Temple and Schur bounds for V₄ as a centred triangle

All 4 sites are V⁴⁺ (s = 1/2). H = Σ J Sᵢ·Sⱼ over 6 bonds (model values, cm⁻¹):
J = 120 on 2–3
J = 100 on 2–4, 3–4
J = 60 on 1–2
J = 50 on 1–3
J = 40 on 1–4
Bound E(S), the lowest energy of total spin S, and find the ground state's spin.

Bounds are rounded outwards (lower ones down, upper ones up), and the squared elements w and the terms of Schur's sum are rounded up. Errors and differences come from the printed numbers.

With S(…) summing spins, H is H₀ = 120 S₂·S₃ + 100 S(2,3)·S₄ + 50 S₁·S(2,3,4) plus V = 10 S₁·S₂ − 10 S₁·S₄. If S(2,3) and S(2,3,4) have spins a and b, H₀ has Kambe's levels ε = 10 a(a+1) + 25 b(b+1) + 25 S(S+1) − 146.25. Piece by piece,
  10 S₁·S₂ ≥ −10×(1/2)×(1/2 + 1) = −7.5
  −10 S₁·S₄ ≥ −10×(1/2)×(1/2) = −2.5
So V ≥ −7.5 − 2.5 = −10.

By Weyl, a sector's nth level is at least its nth ε − 10; ρ is this bound for n = 2. Its first Kambe state has ⟨H⟩ = η ≥ E, where each bond of V adds J × projection factors × the dot product of the groups it joins. V's squared elements w to other states follow from 6j symbols, and only nonzero ones are listed. Temple gives E ≥ η − Σw/(ρ − η) if η < ρ. The Schur complement gives E ≥ L if L < ρ and Σ w/(ε − 10 − L) ≤ η − L.

S = 1, 3 multiplets: (a, b) = (0, 1/2) at ε = −77.5, (1, 1/2) at −57.5, (1, 3/2) at 17.5.
  η = −77.5 + 0 − 10×(1/4) = −80, and ρ = −67.5.
  To (1, 1/2) at −57.5: w = 10²×1/48 < 2.084
  To (1, 3/2) at 17.5: w = 10²×1/6 < 16.67
  Temple: E ≥ −80 − 18.754/12.5 ≥ −81.501.
  Schur: L = −80.352 works, as 2.084/12.852 + 16.67/87.852 ≤ 0.1622 + 0.1898 = 0.352 ≤ 0.352.

S = 0, 2 multiplets: (a, b) = (0, 1/2) at ε = −127.5, (1, 1/2) at −107.5.
  η = −127.5 + 0 − 10×(−3/4) = −120, and ρ = −117.5.
  To (1, 1/2) at −107.5: w = 10²×3/16 = 18.75
  Temple: E ≥ −120 − 18.75/2.5 ≥ −127.500.
  Schur: L = −123.257 works, as 18.75/5.757 ≤ 3.257 ≤ 3.257.

Diagonalization certifies −80.2925 ≤ E(1) ≤ −80.2924. Errors from that upper end, relative to η − E ≈ −80 + 80.2924 = 0.2924, with Schur and Ritz keeping the lowest Kambe states exactly:
  Weyl: ≥ −87.5 (2465%)
  Temple: ≥ −81.501 (413%)
  1 state: ≥ −80.352 (20%), ≤ −80 (100%)
  2 states: ≥ −80.317 (8.4%), ≤ −80.083 (72%)
With the true second level, about −55.55, in place of ρ, Temple's formula would give −80 − 18.754/24.45 ≈ −80.767, an error of 162%.

For other spins Weyl gives E(2) ≥ 107.5 from (1, 3/2). So S = 0 is lowest, by between −80.2925 + 120 = 39.7075 and −80.2924 + 123.257 = 42.9646 cm⁻¹.